Bounds on the magnetization of the ionic Hubbard model on a chain with 9-rings and five sites per cell at n = 7/5

Spin-½ electrons move on an infinite one-dimensional lattice with sites A, B, C, D and E in each cell. Each cell's bonds, with the far end's cell offset in brackets, are of four types:
  α: A–B
  β: A–C, B–D
  γ: C–E, E–D(1)
  δ: D–C(1)
Coordination numbers are 2 for A, B and E, and 3 for C and D.

  H = −Σ_bonds t T_ij + Σ_sites [U d_i + ε n_i],

with T_ij = Σ_σ (c†_iσ c_jσ + h.c.), n_i = n_i↑ + n_i↓ and d_i = n_i↑ n_i↓. Here t = 1 and U = 2; ε = −0.5 on A and B; ε = 0.5 on C, D and E. There are n = 7/5 electrons per site, or 7 per cell. Let m be twice the total Sᶻ per site, and e(m) the lowest energy per site at that m. How large can m be in a ground state, with and without a field term −b m?

Bounds are rounded outwards (lower ones down, upper ones up), the lines' intercepts down and trial values Φ up. Percentages come from the printed numbers, and the percentage of saturation is rounded up.

Lower bounds come from Anderson's argument. In a symmetry-averaged state equivalent terms have equal means, so one cell of H − μ Σ n_i − 2bSᶻ has the same mean as any cluster operator h with the same total coefficient for each type of term. That mean is at least the lowest level of h over all particle numbers, or the sum of these if several clusters share h. The equivalent sites are A ~ B and C ~ D. The coefficients are optimized on the sites D0 A1 C1 E1 (I) and A0 B0 C0 D0 (II), and then on C0 E0 A1 B1 C1 D1 C2, there with T_ij and S_i·S_j allowed on further pairs (S_i the spin at i), in 4 s a point. Sites are named by position, so B1 is site B of cell 1. Upper bounds are from matrix-product states of bond dimension up to 56. The gap between the two is given relative to the energy 0.763 that the lowest trial state gains over uncorrelated sites, filled at random so as to minimize just the on-site terms. These have energy 0.700.

At m = 1/15, with sites numbered from 1 as listed, the coefficients on four sites, at μ = 2.56 and b = 0.21, round to
  h on I = −1.36 T_23 − 2 T_34 − T_13 + 1.35 d_2 − 0.02 d_1 + 3.7 d_3 + 2 d_4 − 1.53 n_2 + 0.1 n_1 − 3.9 n_3 − 2.06 n_4 − 0.5 Sᶻ_2 + 0.13 Sᶻ_1 − 0.96 Sᶻ_3 − 0.42 Sᶻ_4.
  h on II = −T_12 − 0.64(T_13 + T_24)/2 + 2.65(d_1 + d_2)/2 + 0.32(d_3 + d_4)/2 − 4.59(n_1 + n_2)/2 − 0.32(n_3 + n_4)/2 − 0.34(Sᶻ_1 + Sᶻ_2)/2 − 0.01(Sᶻ_3 + Sᶻ_4)/2.
With 0, 1, 2, … electrons the lowest levels are about 0.00, −6.04, −9.89, −11.55, −11.952, −11.957, −11.961, −10.56, −7.75 on I; 0.00, −3.41, −6.11, −6.90, −7.33, −7.411, −7.410, −7.23, −6.85 on II. The proved minima give e ≥ [−11.9610 − 7.4106 + 2.56 × 7 + 0.21 × 1/3]/5 ≥ −0.277. A separate certificate, not shown, has less rounded coefficients, and its own minima over all particle numbers give −0.276.

At m = 7/15, the coefficients on four sites, at μ = 2.9 and b = 0.94, round to
  h on I = −1.37 T_23 − 2 T_34 − T_13 + 0.17 d_2 + 0.26 d_1 + 3.45 d_3 + 2 d_4 − 1.51 n_2 − 0.66 n_1 − 3.76 n_3 − 2.4 n_4 − 2.54 Sᶻ_2 − 0.87 Sᶻ_1 − 2.75 Sᶻ_3 − 1.88 Sᶻ_4.
  h on II = −T_12 − 0.63(T_13 + T_24)/2 + 3.83(d_1 + d_2)/2 + 0.29(d_3 + d_4)/2 − 5.29(n_1 + n_2)/2 − 0.38(n_3 + n_4)/2 − 1.22(Sᶻ_1 + Sᶻ_2)/2 − 0.14(Sᶻ_3 + Sᶻ_4)/2.
The levels are about 0.00, −6.89, −10.10, −12.84, −14.27, −14.346, −14.353, −14.12, −10.78 on I; 0.00, −3.98, −6.62, −7.57, −7.86, −7.993, −7.990, −7.93, −7.22 on II. The proved minima give e ≥ [−14.3531 − 7.9934 + 2.9 × 7 + 0.94 × 7/3]/5 ≥ 0.029. A separate certificate with less rounded coefficients gives 0.031.

The table's other lower bounds, including all those on 7 sites, come from separate certificates that are not shown. Unless stated otherwise, what follows uses the better lower bound in each row. Full polarization is m = 3/5. Each certificate holds at every m, as a line of slope b below e(m).
m | lower bound, 4 sites | lower bound, 7 sites | upper bound | gap | the better bound's line
0 | −0.283 | −0.166 | −0.063 | 13% | −0.166
1/15 | −0.276 | −0.164 | −0.060 | 14% | −0.169 + 0.071m
1/5 | −0.210 | −0.136 | −0.055 | 11% | −0.212 + 0.376m
1/3 | −0.092 | −0.050 | 0.023 | 9.6% | −0.361 + 0.932m
2/5 | −0.031 | 0.014 | 0.078 | 8.4% | −0.383 + 0.991m
7/15 | 0.031 | 0.082 | 0.147 | 8.5% | −0.409 + 1.052m
3/5 | 0.173 | 0.228 | 0.273 | 5.9% | –
At full polarization any large enough b will do, so no line is listed.

Without a field, no line may lie above a trial energy at the ground state's m. Here the state with m = 0 reaches −0.063, so m ≤ (−0.063 + 0.361)/0.932 ≤ 0.32. That is 54% of saturation at most. By convexity and spin reversal e(0) is the minimum, so full polarization costs at least 0.228 + 0.063 = 0.291 and at most 0.273 + 0.166 = 0.439 per site. To beat the state with m = 1/3, saturation needs b ≥ (0.228 − 0.023)/(4/15) ≥ 0.768.

In a field, m minimizes e − bm. A line a + sm and a trial value Φ of e − bm then require a + (s − b)m ≤ Φ.
  At b = 0.2 the state with m = 1/5 reaches −0.095, so m ≤ (−0.095 + 0.361)/(0.932 − 0.2) ≤ 0.37.
  At b = 0.4 the state with m = 1/5 reaches −0.135, so m ≤ (−0.135 + 0.383)/(0.991 − 0.4) ≤ 0.42.
  At b = 0.6 the state with m = 1/3 reaches −0.177, so m ≥ (−0.177 + 0.166)/(0 − 0.6) ≥ 0.01 and m ≤ (−0.177 + 0.409)/(1.052 − 0.6) ≤ 0.52.
  At b = 0.8 the state with m = 1/3 reaches −0.243, so m ≥ (−0.243 + 0.169)/(0.071 − 0.8) ≥ 0.10.

Convexity also brackets the field that holds a given m between chords (lower limits under 0.01 are left out):
  m = 1/15: b ≤ (0.023 + 0.164)/(4/15) ≤ 0.71
  m = 1/5: b ≤ (0.273 + 0.136)/0.4 ≤ 1.03
  m = 1/3: b ≥ (−0.050 + 0.063)/(1/3) ≥ 0.03 and b ≤ (0.273 + 0.050)/(4/15) ≤ 1.22
  m = 2/5: b ≥ (0.014 + 0.055)/0.2 ≥ 0.34 and b ≤ (0.273 − 0.014)/0.2 ≤ 1.30
  m = 7/15: b ≥ (0.082 + 0.055)/(4/15) ≥ 0.51 and b ≤ (0.273 − 0.082)/(2/15) ≤ 1.44